Consistent marginals for the spin-½ compass–Heisenberg sawtooth chain

Each cell n ∈ ℤ has spins aₙ and bₙ of length ½ (ħ = 1), and

H = Σₙ [aₙ·bₙ + bₙ·aₙ₊₁ + 2 (aˣₙbˣₙ + bˣₙaˣₙ₊₁ + aᶻₙaᶻₙ₊₁) + 0.5 aₙ·aₙ₊₁].

Bound the ground-state energy per cell, e, by requiring a cluster's density matrix to look translation invariant.

Gaps and percentages come from the printed, rounded numbers, unless stated otherwise.

On the consecutive sites b₁, a₂, b₂, a₃, b₃ (written b₁…b₃), sharing each term equally among its copies gives

K = (1/2) (a₂·b₂ + a₃·b₃ + b₁·a₂ + b₂·a₃ + a₂·a₃) + aˣ₂bˣ₂ + aˣ₃bˣ₃ + bˣ₁aˣ₂ + bˣ₂aˣ₃ + 2 aᶻ₂aᶻ₃,

whose translates add up to H. The sectors of K begin at −1.747 for even parity of the number of steps down from all spins up and −1.747 for odd. So e ≥ −1.747 (bounds are verified and rounded outwards). Averaged over translations, the true state has the same reduced density matrix (marginal) on b₁a₂b₂ and b₂a₃b₃, and minimizing ⟨K⟩ under that condition raises the bound to −1.591. To see what matters, each row below requires one more operator to have the same mean on all its copies in the cluster. Each was picked for its gain and simplicity, from up to 13 tried at that step.

operator | copies' means in the previous optimal density matrix | e ≥ | part of the full gain so far | lost if only this row is dropped (from unrounded values)
aₙ·bₙ | −0.25, −0.57 | −1.679 | 44% | 26%
bₙ·aₙ₊₁ | −0.49, −0.24 | −1.636 | 71% | 26%
aʸₙbʸₙ | −0.098, −0.079 | −1.622 | 80% | 17%
bʸₙaʸₙ₊₁ | −0.073, −0.096 | −1.604 | 92% | 17%
aˣₙbˣₙ | −0.219, −0.210 | −1.600 | 94% | 5%
bˣₙaˣₙ₊₁ | −0.207, −0.220 | −1.591 | 100% | 5%

The multipliers of these conditions add terms that cancel between translates. Rounded, they give the certificate

K′ = 2.1 a₂·b₂ − 1.1 a₃·b₃ − 1.1 b₁·a₂ + 2.1 b₂·a₃ − 0.3 aˣ₂bˣ₂ + 2.3 aˣ₃bˣ₃ + 2.3 bˣ₁aˣ₂ − 0.3 bˣ₂aˣ₃ + 0.5 a₂·a₃ + 2 aᶻ₂aᶻ₃ − 2.7 aʸ₂bʸ₂ + 2.7 aʸ₃bʸ₃ + 2.7 bʸ₁aʸ₂ − 2.7 bʸ₂aʸ₃.

The sectors of K′ begin at −1.5943 for even parity and −1.5943 for odd. So e ≥ −1.595. The last row's −1.591 uses the multipliers before rounding, in a separate certificate.

Matrix-product states of bond dimension χ give e ≤ −1.562 (χ = 2) and −1.570 (χ = 4 to 32). The best product state found has −1.375, so the correlation energy is about 0.195. The table's three lower bounds impose no condition, equal means for the terms of H, and equal marginals. The gap from the third to −1.570 is given relative to the correlation energy.

best cluster tried of each length | states | no condition | terms of H | marginals | gap | time
a₁b₁a₂ | 8 | −1.669 | −1.669 | −1.669 | 51% | 0.3 s
a₁…b₂ | 16 | −1.669 | −1.669 | −1.669 | 51% | 0.02 s
b₁…b₃ | 32 | −1.747 | −1.629 | −1.591 | 11% | 0.04 s
a₁…b₃ | 64 | −1.640 | −1.605 | −1.591 | 11% | 0.04 s
a₁…a₄ | 128 | −1.616 | −1.583 | −1.582 | 6.2% | 0.1 s
a₁…b₄ | 256 | −1.620 | −1.583 | −1.582 | 6.2% | 0.6 s

Hence −1.582 ≤ e ≤ −1.570. The lower bound comes from the marginals on a₁…a₄, by a separate certificate that is not printed. On a₁…b₄, operators outside H close 8% of the gap left at −1.583.

uncertified mean | optimum on 5 spins | on 8 | trial state
aₙ·bₙ | −0.390 | −0.373 | −0.363
bₙ·aₙ₊₁ | −0.390 | −0.373 | −0.363
aˣₙbˣₙ | −0.218 | −0.217 | −0.220
bˣₙaˣₙ₊₁ | −0.218 | −0.217 | −0.220
aₙ·aₙ₊₁ | 0.218 | 0.205 | 0.211
aᶻₙaᶻₙ₊₁ | −0.025 | −0.035 | −0.034
aʸₙbʸₙ | −0.094 | −0.086 | −0.078
bʸₙaʸₙ₊₁ | −0.094 | −0.086 | −0.078

The optimum has entropy 1.04 bits on b₁…b₃ but 1.32 on b₁a₂b₂, a drop that no translation-invariant state can have. On a₁…b₄ the drop is 1.3 bits.

With coefficient g on O = aᶻₙaᶻₙ₊₁, equal marginals within a₁…a₄ and freshly optimized trial states with χ ≤ 16 give:

g | e ≥ | e ≤ | product state | gap | ⟨O⟩ at the optimum | in the trial state
0.5 | −1.560 | −1.546 | −1.375 | 8.2% | 0.005 | 0.002
1 | −1.561 | −1.548 | −1.375 | 7.5% | −0.007 | −0.010
2 | −1.582 | −1.570 | −1.375 | 6.2% | −0.035 | −0.034
3 | −1.634 | −1.618 | −1.438 | 8.9% | −0.070 | −0.062
4 | −1.723 | −1.696 | −1.575 | 22% | −0.110 | −0.096